A lower bound worked in full for AlNC, (4e, 4o)

The model geometry is linear, with these bond lengths in Å: Al–N 1.87; C–N 1.18. H is the Coulomb Hamiltonian of 4 electrons in the 4 natural orbitals of a ¹A₁ CASSCF/def2-SVP solution, with 11 inner orbitals (9 a₁, 1 b₁, 1 b₂) kept full.

Orbitals (C2v labels; main atomic weights):
1 (b₁), 2 (b₂): π(C–N); N 2p 66%, C 2p 31%
3 (b₁), 4 (b₂): π*(C–N); C 2p 64%, N 2p 32%

With E_pq = Σ_σ a†_pσ a_qσ, and leaving out the constant energy of the nuclei and inner orbitals, H = Σ h_pq E_pq + ½ Σ (pq|rs)(E_pq E_rs − δ_qr E_ps). The integrals below, rounded to whole millihartrees (mEh), define this finite model, whose lower bounds say nothing about the continuum. Those not related to them by permutation symmetry are zero.
h₁₁ = −1991, h₂₂ = −1991, h₃₃ = −1503, h₄₄ = −1503, h₁₃ = −229, h₂₄ = −229
(11|11) = 537, (22|22) = 537, (33|33) = 572, (44|44) = 572, (11|22) = 492, (11|33) = 526, (11|44) = 489, (22|33) = 489, (22|44) = 526, (33|44) = 527
(12|12) = 22, (13|13) = 148, (14|14) = 14, (23|23) = 14, (24|24) = 148, (34|34) = 23
(11|13) = 83, (11|24) = 72, (12|14) = 6, (12|23) = 6, (12|34) = 19, (13|22) = 72, (13|24) = 119, (13|33) = 35, (13|44) = 33, (14|23) = 14, (14|34) = 1, (22|24) = 83, (23|34) = 1, (24|33) = 33, (24|44) = 35

Enclose its lowest singlet energy E by a trial state and a certificate short enough to check.

Energy bounds are rounded outwards (lower ones down, upper ones up), and floors on eigenvalues and the certificate's constant are rounded down. Gaps come from the printed energies.

The determinant Φ with occupations |2200⟩ has E₀ = 2h₁₁ + 2h₂₂ + (11|11) + (22|22) + 4(11|22) − 2(12|12) = −4966. These orthogonal functions have its spin:
E₃₁E₄₂Φ, with squared norm 4 and coupling to Φ 4(13|24) − 2(14|23) = 448
E₃₁²Φ/2, with coupling to Φ (13|13) = 148, lies −2h₁₁ + 2h₃₃ − (11|11) + (33|33) − 4(11|22) + 4(22|33) + 2(12|12) − 2(23|23) = 1015 above it
E₄₂²Φ/2, with coupling to Φ (24|24) = 148
E₃₁²E₄₂²Φ/4, with coupling to Φ 0
On Φ and these, H − E₀ has the lower triangle [0; 448, 5146; 148, 438, 1015; 148, 438, 0, 1015; 0, 448, 148, 148, 2160]. The coefficients 1, −0.07, −0.11, −0.11, 0.03 give E ≤ −4966 − 66.4624/1.0447 ≤ −5029.61. Full CI, which is numerically exact, gives E ≤ −5031.765, so the correlation energy E₀ − E is 65.765 mEh.

On 4 electrons, H is a sum over pairs of K = (h + h′)/3 + v, where h and h′ act on the pair's two electrons and v is their repulsion. A singlet has on average 3 singlet and 3 triplet pairs. Each costs at least K's lowest eigenvalue for its spin (the D condition). The normalized pair 11 has 2×(−1991)/3 + 537 = −790.3, and 12 has (−1991 − 1991)/3 + 492 ± 22. Here are K's blocks, as rounded lower triangles, each with a floor on its eigenvalues that was proved by exact elimination.
Singlet 11, 13, 22, 24, 33, 44: [−790.3; 9.4, −490.7; 22.0, 8.5, −790.3; 8.5, 33.0, 9.4, −490.7; 148.0, −58.5, 14.0, 1.4, −430.0; 14.0, 1.4, 148.0, −58.5, 23.0, −430.0] ≥ −858.0
Singlet 12, 14, 23, 34: [−813.3; 1.7, −661.7; 1.7, 138.0, −661.7; 133.0, −42.3, −42.3, −452.0] ≥ −858.4
Triplet 12, 14, 23, 34: [−857.3; −10.3, −689.7; 10.3, −100.0, −689.7; 105.0, −44.3, 44.3, −498.0] ≥ −885.8
Triplet 13, 24: [−786.7; 5.0, −786.7] ≥ −791.7
So E ≥ −3×858.4 − 3×885.8 = −5232.6, a gap of 305% of the correlation energy.

Holes give the Q condition. The full shell has the Fock elements F₁₁ = −1991 + 537 + 2×492 − 22 + 2×526 − 148 + 2×489 − 14 = 1376, F₂₂ = −1991 + 537 + 2×492 − 22 + 2×489 − 14 + 2×526 − 148 = 1376, F₃₃ = −1503 + 572 + 2×526 − 148 + 2×489 − 14 + 2×527 − 23 = 1968, F₄₄ = −1503 + 572 + 2×489 − 14 + 2×526 − 148 + 2×527 − 23 = 1968, F₁₃ = 92 and F₂₄ = 92, and the energy tr(h + F) = −300. Its 4 holes have −F for h and the same repulsion, and form 3 singlet and 3 triplet pairs.
Singlet 11, 13, 22, 24, 33, 44: [−380.3; 74.0, −440.7; 22.0, 8.5, −380.3; 8.5, 33.0, 74.0, −440.7; 148.0, 6.1, 14.0, 1.4, −740.0; 14.0, 1.4, 148.0, 6.1, 23.0, −740.0] ≥ −808.2
Singlet 12, 14, 23, 34: [−403.3; 47.3, −611.7; 47.3, 138.0, −611.7; 133.0, 3.3, 3.3, −762.0] ≥ −806.8
Triplet 12, 14, 23, 34: [−447.3; 35.3, −639.7; −35.3, −100.0, −639.7; 105.0, 1.3, −1.3, −808.0] ≥ −836.8
Triplet 13, 24: [−736.7; 5.0, −736.7] ≥ −741.7
So E ≥ −300 − 3×808.2 − 3×836.8 = −5235.0, a gap of 309%.

Subtracting squares first does better. Let γ_pq = ⟨E_pq⟩ and Γ_pq,rs = Σ_στ ⟨a†_pσ a†_qτ a_sτ a_rσ⟩ = Γ_qp,sr = Γ_rs,pq in a real state, so that ⟨H⟩ = Σ h_pq γ_pq + ½ Σ (pr|qs) Γ_pq,rs. ‖B‖² is ⟨B†B⟩ summed over any spin components, and P†_pq = a†_p↑a†_q↓ + a†_q↑a†_p↓ (one term if p = q).
s₁ = ‖E₁₃ + 0.52E₂₄ + 0.21E₃₁ + 0.21E₄₂‖² = 0.0441γ₁₁ + 0.0441γ₂₂ + γ₃₃ + 0.2704γ₄₄ + 1.0441Γ₁₃,₃₁ + 0.3145Γ₂₄,₄₂ + 0.42Γ₁₁,₃₃ + 0.6384Γ₁₂,₃₄ + 1.1282Γ₁₄,₃₂ + 0.2184Γ₂₂,₄₄
s₂ = ‖P†₁₁ + 0.48P†₂₂ + 0.16P†₃₃ + 0.09P†₄₄‖² = 1.2641 − γ₁₁ − 0.2304γ₂₂ − 0.0256γ₃₃ − 0.0081γ₄₄ + 0.5Γ₁₁,₁₁ + 0.1152Γ₂₂,₂₂ + 0.0128Γ₃₃,₃₃ + 0.00405Γ₄₄,₄₄ + 0.48Γ₁₁,₂₂ + 0.16Γ₁₁,₃₃ + 0.09Γ₁₁,₄₄ + 0.0768Γ₂₂,₃₃ + 0.0432Γ₂₂,₄₄ + 0.0144Γ₃₃,₄₄
s₃ = ‖E₁₄ + 0.83E₃₄ + 0.75E₁₂ + 0.36E₂₃‖² = 0.5625γ₂₂ + 0.1296γ₃₃ + 1.6889γ₄₄ + 1.5γ₂₄ + 0.5625Γ₁₂,₂₁ + Γ₁₄,₄₁ + 0.1296Γ₂₃,₃₂ + 0.6889Γ₃₄,₄₃ + 1.5Γ₁₂,₄₁ + 0.54Γ₁₃,₂₂ + 0.72Γ₁₃,₄₂ + 1.245Γ₁₄,₂₃ + 1.66Γ₁₄,₄₃ + 0.5976Γ₂₄,₃₃
s₄ = ‖E₂₄ − 0.27E₃₃ + 0.14E₄₂ + 0.13E₃₁‖² = 0.0169γ₁₁ + 0.0196γ₂₂ + 0.0729γ₃₃ + γ₄₄ − 0.0702γ₁₃ + 0.0169Γ₁₃,₃₁ + 1.0196Γ₂₄,₄₂ + 0.0729Γ₃₃,₃₃ + 0.26Γ₁₂,₃₄ − 0.0702Γ₁₃,₃₃ + 0.0364Γ₁₄,₃₂ + 0.28Γ₂₂,₄₄ − 0.6156Γ₂₃,₄₃
s₅ = ‖P†₂₂ − 0.49P†₁₁ + 0.13P†₄₄ − 0.04P†₃₃‖² = 1.2586 − 0.2401γ₁₁ − γ₂₂ − 0.0016γ₃₃ − 0.0169γ₄₄ + 0.12005Γ₁₁,₁₁ + 0.5Γ₂₂,₂₂ + 0.0008Γ₃₃,₃₃ + 0.00845Γ₄₄,₄₄ − 0.49Γ₁₁,₂₂ + 0.0196Γ₁₁,₃₃ − 0.0637Γ₁₁,₄₄ − 0.04Γ₂₂,₃₃ + 0.13Γ₂₂,₄₄ − 0.0052Γ₃₃,₄₄
s₆ = ‖P†₁₂ − 0.28P†₁₄ − 0.25P†₂₃ + 0.16P†₃₄‖² = 2.333 − 1.0784γ₁₁ − 1.0625γ₂₂ − 0.0881γ₃₃ − 0.104γ₄₄ + 0.5896γ₁₃ + 0.64γ₂₄ + Γ₁₂,₁₂ + Γ₁₂,₂₁ + 0.0784Γ₁₄,₁₄ + 0.0784Γ₁₄,₄₁ + 0.0625Γ₂₃,₂₃ + 0.0625Γ₂₃,₃₂ + 0.0256Γ₃₄,₃₄ + 0.0256Γ₃₄,₄₃ − 0.56Γ₁₂,₁₄ − 0.5Γ₁₂,₂₃ − 0.5Γ₁₂,₃₂ + 0.32Γ₁₂,₃₄ − 0.56Γ₁₂,₄₁ + 0.32Γ₁₂,₄₃ + 0.14Γ₁₄,₂₃ + 0.14Γ₁₄,₃₂ − 0.0896Γ₁₄,₃₄ − 0.0896Γ₁₄,₄₃ − 0.08Γ₂₃,₃₄ − 0.08Γ₂₃,₄₃
s₇ = ‖E₂₃ + 0.5E₂₁ + 0.49E₄₃ + 0.36E₁₄‖² = 0.25γ₁₁ + 1.2401γ₃₃ + 0.1296γ₄₄ + γ₁₃ + 0.25Γ₁₂,₂₁ + 0.1296Γ₁₄,₄₁ + Γ₂₃,₃₂ + 0.2401Γ₃₄,₄₃ + 0.36Γ₁₁,₂₄ + Γ₁₂,₂₃ + 0.72Γ₁₃,₄₂ + 0.3528Γ₁₃,₄₄ + 0.49Γ₁₄,₂₃ + 0.98Γ₂₃,₃₄
s₈ = ‖P†₁₄ − 0.73P†₂₃ + 0.09P†₁₂‖² = 3.082 − 1.0081γ₁₁ − 0.541γ₂₂ − 0.5329γ₃₃ − γ₄₄ + 0.1314γ₁₃ − 0.18γ₂₄ + 0.0081Γ₁₂,₁₂ + 0.0081Γ₁₂,₂₁ + Γ₁₄,₁₄ + Γ₁₄,₄₁ + 0.5329Γ₂₃,₂₃ + 0.5329Γ₂₃,₃₂ + 0.18Γ₁₂,₁₄ − 0.1314Γ₁₂,₂₃ − 0.1314Γ₁₂,₃₂ + 0.18Γ₁₂,₄₁ − 1.46Γ₁₄,₂₃ − 1.46Γ₁₄,₃₂

In ⟨H⟩ − 253s₁ − 148.2s₂ − 29s₃ − 175s₄ − 103s₅ − 53s₆ − 43s₇ − 20.1s₈, these coefficients change:
constant: −1.2641×148.2 − 1.2586×103 − 2.333×53 − 3.082×20.1 ≥ −502.58
γ₁₁: −1991 − 0.0441×253 + 148.2 − 0.0169×175 + 0.2401×103 + 1.0784×53 − 0.25×43 + 1.0081×20.1 ≈ −1765.52
γ₂₂: −1991 − 0.0441×253 + 0.2304×148.2 − 0.5625×29 − 0.0196×175 + 103 + 1.0625×53 + 0.541×20.1 ≈ −1817.57
γ₃₃: −1503 − 253 + 0.0256×148.2 − 0.1296×29 − 0.0729×175 + 0.0016×103 + 0.0881×53 − 1.2401×43 + 0.5329×20.1 ≈ −1806.5
γ₄₄: −1503 − 0.2704×253 + 0.0081×148.2 − 1.6889×29 − 175 + 0.0169×103 + 0.104×53 − 0.1296×43 + 20.1 ≈ −1772.41
γ₁₃: −458 + 0.0702×175 − 0.5896×53 − 43 − 0.1314×20.1 ≈ −522.6
γ₂₄: −458 − 1.5×29 − 0.64×53 + 0.18×20.1 ≈ −531.8
Γ₁₁,₁₁: 268.5 − 0.5×148.2 − 0.12005×103 ≈ 182.03
Γ₁₂,₁₂: 492 − 53 − 0.0081×20.1 ≈ 438.84
Γ₁₂,₂₁: 22 − 0.5625×29 − 53 − 0.25×43 − 0.0081×20.1 ≈ −58.23
Γ₁₃,₃₁: 148 − 1.0441×253 − 0.0169×175 ≈ −119.11
Γ₁₄,₁₄: 489 − 0.0784×53 − 20.1 ≈ 464.74
Γ₁₄,₄₁: 14 − 29 − 0.0784×53 − 0.1296×43 − 20.1 ≈ −44.83
Γ₂₂,₂₂: 268.5 − 0.1152×148.2 − 0.5×103 ≈ 199.93
Γ₂₃,₂₃: 489 − 0.0625×53 − 0.5329×20.1 ≈ 474.98
Γ₂₃,₃₂: 14 − 0.1296×29 − 0.0625×53 − 43 − 0.5329×20.1 ≈ −46.78
Γ₂₄,₄₂: 148 − 0.3145×253 − 1.0196×175 ≈ −110
Γ₃₃,₃₃: 286 − 0.0128×148.2 − 0.0729×175 − 0.0008×103 ≈ 271.26
Γ₃₄,₃₄: 527 − 0.0256×53 ≈ 525.64
Γ₃₄,₄₃: 23 − 0.6889×29 − 0.0256×53 − 0.2401×43 ≈ −8.66
Γ₄₄,₄₄: 286 − 0.00405×148.2 − 0.00845×103 ≈ 284.53
Γ₁₁,₂₂: 22 − 0.48×148.2 + 0.49×103 ≈ 1.33
Γ₁₁,₂₄: 12 − 0.36×43 = −3.48
Γ₁₁,₃₃: 148 − 0.42×253 − 0.16×148.2 − 0.0196×103 ≈ 16.01
Γ₁₁,₄₄: 14 − 0.09×148.2 + 0.0637×103 ≈ 7.22
Γ₁₂,₁₄: 144 + 0.56×53 − 0.18×20.1 ≈ 170.06
Γ₁₂,₂₃: 12 + 0.5×53 − 43 + 0.1314×20.1 ≈ −1.86
Γ₁₂,₃₂: 144 + 0.5×53 + 0.1314×20.1 ≈ 173.14
Γ₁₂,₃₄: 238 − 0.6384×253 − 0.26×175 − 0.32×53 ≈ 14.02
Γ₁₂,₄₁: 12 − 1.5×29 + 0.56×53 − 0.18×20.1 ≈ −5.44
Γ₁₂,₄₃: 28 − 0.32×53 = 11.04
Γ₁₃,₂₂: 12 − 0.54×29 = −3.66
Γ₁₃,₃₃: 70 + 0.0702×175 ≈ 82.29
Γ₁₃,₄₂: 28 − 0.72×29 − 0.72×43 = −23.84
Γ₁₃,₄₄: 2 − 0.3528×43 ≈ −13.17
Γ₁₄,₂₃: 38 − 1.245×29 − 0.14×53 − 0.49×43 + 1.46×20.1 ≈ 2.75
Γ₁₄,₃₂: 238 − 1.1282×253 − 0.0364×175 − 0.14×53 + 1.46×20.1 ≈ −31.88
Γ₁₄,₃₄: 66 + 0.0896×53 ≈ 70.75
Γ₁₄,₄₃: 2 − 1.66×29 + 0.0896×53 ≈ −41.39
Γ₂₂,₃₃: 14 − 0.0768×148.2 + 0.04×103 ≈ 6.74
Γ₂₂,₄₄: 148 − 0.2184×253 − 0.0432×148.2 − 0.28×175 − 0.13×103 ≈ 23.95
Γ₂₃,₃₄: 2 + 0.08×53 − 0.98×43 = −35.9
Γ₂₃,₄₃: 66 + 0.6156×175 + 0.08×53 = 177.97
Γ₂₄,₃₃: 2 − 0.5976×29 ≈ −15.33
Γ₃₃,₄₄: 23 − 0.0144×148.2 + 0.0052×103 ≈ 21.4
Sharing each, unrounded, among its equal moments gives new integrals, and a new K.
Singlet 11, 13, 22, 24, 33, 44: [−812.94; −5.80, −783.79; 1.33, −2.59, −811.86; −2.46, 7.08, −7.97, −780.66; 16.01, −64.99, 6.74, −10.84, −661.81; 7.22, −9.31, 23.95, −75.85, 21.40, −612.55] ≥ −815.02
Singlet 12, 14, 23, 34: [−813.75; −6.32, −759.39; −1.46, −14.56, −779.83; 12.53, −72.42, −17.60, −675.99] ≥ −815.00
Triplet 12, 14, 23, 34: [−697.30; −0.88, −669.74; −0.40, 17.31, −686.26; 1.49, −31.03, −18.30, −658.67] ≥ −697.42
Triplet 13, 24: [−545.56; 30.92, −560.66] ≥ −584.94
So E ≥ −502.58 − 3×815.02 − 3×697.42 = −5039.90, a gap of 12%, and with the short trial state −5039.90 ≤ E ≤ −5029.61.

What each square buys, with the weights optimized afresh each time:
square | E ≥ with those up to it | E ≥ with all but it
s₁ | −5119.5 | −5201.4
s₂ | −5098.7 | −5110.6
s₃ | −5092.9 | −5068.5
s₄ | −5083.0 | −5073.4
s₅ | −5081.7 | −5081.7
s₆ | −5069.2 | −5079.0
s₇ | −5044.5 | −5069.2
s₈ | −5039.8 | −5044.5

A semidefinite program over all squares of aa, a†a† and a†a (DQG) certifies −5033.508 (a gap of 2.7%, in 0.08 s). Adding T1 and T2′, the sums of two squares of cubic operators whose three-electron terms cancel, gives −5032.259 (a gap of 0.75%, in 0.2 s).